Pairing of 5 active neutrons in the orbits above ¹⁰⁰Sn: quasi-spin bounds

Above a frozen core, the model keeps five levels (d5/2, g7/2, s1/2, d3/2, h11/2) at ε = 0, 0.2, 2.4, 2.6, 3 MeV, with room for 3, 4, 1, 2, 6 time-reversed pairs. Of the 5 neutrons, one in d5/2 stays unpaired (seniority 1), and its fixed energy 0 is left out. With p_j pairs in level j, and S₊ = Σ S_j₊ creating a pair in any state,
H = 0.4 p₂ + 4.8 p₃ + 5.2 p₄ + 6 p₅ − G S₊S₋, G = 1 MeV.
Bound the lowest energy E in this sector.

Bounds are rounded outwards (lower ones down, upper ones up), and the terms that go into them to the safe side. Gaps come from the printed numbers, unless stated otherwise.

Blocking leaves Ω = 2, 4, 1, 2, 6 places for 2 pairs. The levels are quasi-spins 1, 2, 1/2, 1, 3, with S_j₊S_j₋ = p_j(Ω_j − p_j + 1). The Fermi sea p = (2, 0, 0, 0, 0) gives E ≤ 0 − 1·(2·1) = −2. The total quasi-spin is ≤ 15/2, so its Casimir gives S₊S₋ ≤ 2·14 = 28 and E ≥ 0 − 1·28 = −28. The state φ that attains 28 fills each level to 2/15, and has energy (2/15)·52.8 − 28 ≤ −20.96.

Cauchy–Schwarz. With weights w = 0.167, 0.323, 0.06, 0.116, 0.334 of sum 1, S₊S₋ ≤ Σ S_j₊S_j₋/w_j, so H ≥ Σ f_j(p_j) with convex f_j:
f₁ = −(1/0.167) p(3 − p), increments −11.98, 0
f₂ = 0.4 p − (1/0.323) p(5 − p), increments −11.98, −5.79, 0.40, 6.59
f₃ = 4.8 p − (1/0.06) p(2 − p), increments −11.87
f₄ = 5.2 p − (1/0.116) p(3 − p), increments −12.04, 5.20
f₅ = 6 p − (1/0.334) p(7 − p), increments −11.96, −5.98, 0.01, 6.00, 11.99, 17.98
The 2 smallest increments end at −11.98 (next: −11.98) and give p = (0, 1, 0, 1, 0), so E ≥ 0 − 11.984 + 0 − 12.042 + 0 ≥ −24.03.

Schur complement. The state φ draws 2 of 15 places without replacement, so its energy variance is (2·13/14)·[293.76/15 − (52.8/15)²] ≤ 13.36. Orthogonal to φ the quasi-spin is ≤ 13/2, so S₊S₋ ≤ 1·13 and H ≥ 0 − 1·13 = −13. The lower root of (−20.96 − E)(−13 − E) = 13.36 gives E ≥ −22.39.

Two-level pieces. Write H as a sum of four pieces, each with one step of the spectrum and a share of G, so that E is at least the sum of their minima. With q pairs above level k, a piece is tridiagonal in q, for two quasi-spins that Perron–Frobenius makes maximal.
k | piece | quasi-spins | q | lowest ≥
1 | 0.4 q − 0.06 S₊S₋ | 1, 13/2 | 0 to 2 | −1.038
2 | 4.4 q − 0.75 S₊S₋ | 3, 9/2 | 0 to 2 | −16.519
3 | 0.4 q − 0.07 S₊S₋ | 7/2, 4 | 0 to 2 | −1.604
4 | 0.8 q − 0.12 S₊S₋ | 9/2, 3 | 0 to 2 | −2.864
Piece 1 has diagonal (−0.12, −0.5, −0.64) and off-diagonal −0.06·(√26, √48). Shifted by 1.038, its pivots are 0.918, 0.436, 0.0017 > 0.
Piece 2 has diagonal (−7.5, −6.85, −3.2) and off-diagonal −0.75·(√90, √96). Shifted by 16.519, its pivots are 9.02, 4.06, 0.0049 > 0.
Piece 3 has diagonal (−0.84, −0.65, −0.18) and off-diagonal −0.07·(√96, √98). Shifted by 1.604, its pivots are 0.764, 0.338, 0.0045 > 0.
Summing all four, E ≥ −22.025.

Barta. No off-diagonal element of H is positive, so E is at least the least local energy Hψ/ψ of any ψ > 0. With the amplitude Π x_j^p_j on each placement of the 2 pairs, Hψ/ψ = Σ 2ε_j p_j − G[2 + (Σ p_j/x_j)(Σ (Ω_j − p_j) x_j)]. For x = 1, 0.9677, 0.7139, 0.6973, 0.6662, the five lowest of the 14 fillings p and the highest are
(0, 0, 0, 0, 2): 12 − 1·(2 + 3.00211·10.6441) ≥ −21.955
(2, 0, 0, 0, 0): 0 − 1·(2 + 2·9.9765) ≥ −21.953
(0, 2, 0, 0, 0): 0.8 − 1·(2 + 2.06676·10.0411) ≥ −21.953
(1, 1, 0, 0, 0): 0.4 − 1·(2 + 2.03338·10.0088) ≥ −21.952
(0, 0, 1, 1, 0): 10 − 1·(2 + 2.83486·10.5653) ≥ −21.952
(1, 0, 0, 0, 1): 6 − 1·(2 + 2.50106·10.3103) ≥ −21.787
So E ≥ −21.955.

The projected BCS state (S₁₊ + 0.97 S₂₊ + 0.71 S₃₊ + 0.7 S₄₊ + 0.67 S₅₊)²|blocked⟩/2! has a squared norm of about 45.7, the t² coefficient of (1 + t)² (1 + 0.9409 t)⁴ (1 + 0.5041 t) (1 + 0.49 t)² (1 + 0.4489 t)⁶. It has ⟨p⟩ ≈ 0.392, 0.742, 0.104, 0.203, 0.560 and, from unrounded values, Σ 2ε_j⟨p_j⟩ ≤ 5.21003 and ⟨S₊S₋⟩ ≥ 27.09058, so E ≤ 5.21003 − 1·27.09058 ≤ −21.8805. Barta's least and greatest local energies Hψ/ψ for a converged ψ > 0 (14 components, 10 ms) give −21.8811 ≤ E ≤ −21.8810, with ⟨p⟩ ≈ 0.393, 0.743, 0.106, 0.202, 0.555. That upper bound is a gain of 19.881 MeV on the sea, of which this projected state misses 0.0025%.

The column G = 1 gives the gap from each lower bound above to −21.8810, as a share of that gain. The other two use their own gains, and retuned, unrounded bounds.
method | G = 0.25 | G = 1 | G = 4 | time
Casimir | 143% | 31% | 7.0% | <1 ms
Cauchy–Schwarz | 22% | 11% | 8.3% | 50 ms
Schur | 91% | 2.6% | 0.026% | <1 ms
two-level pieces | 13% | 0.72% | 0.036% | 80 ms
Barta | 3.8% | 0.37% | 0.018% | 20 ms